Quantum free energy of a crystal with the diatomic honeycomb structure at T = 1/2

An infinite planar crystal has lattice vectors (1, 1) and (−1, 2) along two unit axes at 60°, with A of mass 3 at (0, 0) and B of mass 1 at (1, 0). Each pair along a unit vector n has energy ½κ(n·(u − u′))² in its in-plane displacements, with κ = 1 at distance 1 and κ = 1 at distance √3. With ħ and Boltzmann's constant 1, bound W, the excess of the quantum over the classical free energy per mode.

Bounds are rounded outwards (lower ones down, upper ones up), and the gaps between them come from the printed numbers.

W is the mean of g = T ln(sinh y/y), y = √x, over the eigenvalues x = ω² of D, the matrix of force constants with each row divided by the mass of its site. As a sum of T ln(1 + x/ν²) over Matsubara frequencies ν, g(x) has derivatives of alternating sign. Since (a − b)² ≤ 2a² + 2b² for each spring, x is at most twice the highest ω² of one atom with the rest clamped, so x ≤ 9.

Site A has six springs of 1 to mass 3 and three springs of 1 to mass 1, so its own block of D has eigenvalues 3/2, 3/2 and it adds to tr D² 2×(3/2)² + 6×1/9 + 3×1/3 = 37/6.
Site B has three springs of 1 to mass 3 and six springs of 1 to mass 1, so its own block of D has eigenvalues 9/2, 9/2 and it adds to tr D² 2×(9/2)² + 3×1/3 + 6×1 = 95/2.

For k = 0, 1, …, the moments mₖ = ⟨xᵏ⟩ begin 1, 3, 161/12, 1303/18, 61973/144, 1167371/432. The means of (9 − x)xᵏ begin 6, 163/12, 1741/36, 31843/144, 126475/108.

A Gauss, Radau or Lobatto rule replaces the spectrum by a few weighted nodes with the same moments up to order K, fixing none, one or both ends of x's range as nodes. The others are the roots of a polynomial that is orthogonal under the weight which vanishes at those ends. The rule integrates a Hermite interpolant of g, whose remainder has one sign, so rules with a node at 0 give lower bounds and the others upper bounds.
K = 1: Lobatto gives (2/3) g(0) + (1/3) g(9), so W ≥ 0.200.
   Gauss gives g(3), so W ≤ 0.229.
K = 2: Radau gives (53/161) g(0) + (108/161) g(161/36), so W ≥ 0.2206.
   Radau gives (432/485) g(163/72) + (53/485) g(9) ≈ 0.156921 + 0.065882, so W ≤ 0.2229.
K = 3: Lobatto gives 0.2428 g(0) + 0.701364 g(1741/489) + 0.055879 g(9) ≈ 0 + 0.187817 + 0.033688, so W ≥ 0.22150.
   Gauss, from the roots of 636x² − 4628x + 5351, gives 0.64532 g(1.4420) + 0.35468 g(5.8348) ≈ 0.07413 + 0.14763, so W ≤ 0.22176.
K = 4: Radau, from the roots of 192636x² − 1658292x + 2768015, gives 0.1364 g(0) + 0.607595 g(2.26532) + 0.255964 g(6.34310) ≈ 0 + 0.107105 + 0.114570, so W ≥ 0.221675.
   Radau, from the roots of 32220x² − 204276x + 202759, gives 0.566763 g(1.23196) + 0.410430 g(5.10808) + 0.022807 g(9) ≈ 0.055968 + 0.151982 + 0.013750, so W ≤ 0.221700.
K = 5: Lobatto, from the roots of x² − 7.8398020x + 11.632608, gives 0.1114 g(0) + 0.57792648 g(1.9877996) + 0.30005843 g(5.8520024) + 0.01058392 g(9) ≈ 0 + 0.09008786 + 0.12521425 + 0.00638083, so W ≥ 0.221682.
   Gauss, from the roots of 1699524x³ − 18506736x² + 52629069x − 32615153, gives 0.3922 g(0.8584) + 0.418983 g(3.34255) + 0.188813 g(6.68841) ≈ 0.027294 + 0.105917 + 0.088475, so W ≤ 0.221686.

Gaps are relative to the last row's midpoint, W ≈ 0.222.
K | W ≥ | W ≤ | gap/W
6 | 0.22168503 | 0.22168536 | 0.00015%
7 | 0.221685131 | 0.221685173 | 1.9×10⁻⁵%
These rules and 18 exact moments took 0.1 s. The Wigner–Kirkwood series begins 1/4 − 161/4320 + 1303/102060 − 61973/10886400 ≈ 0.2198. At K = 6, knowing only x ≤ 18 gives W ≤ 0.22168556, and having no ceiling W ≤ 0.22168598, which multiply the gap by 1.6 and 2.9.

The derivatives of √x alternate too, so the K = 7 rules put the zero-point energy per mode at 0.7975 ≤ ⟨ω⟩/2 ≤ 0.8071.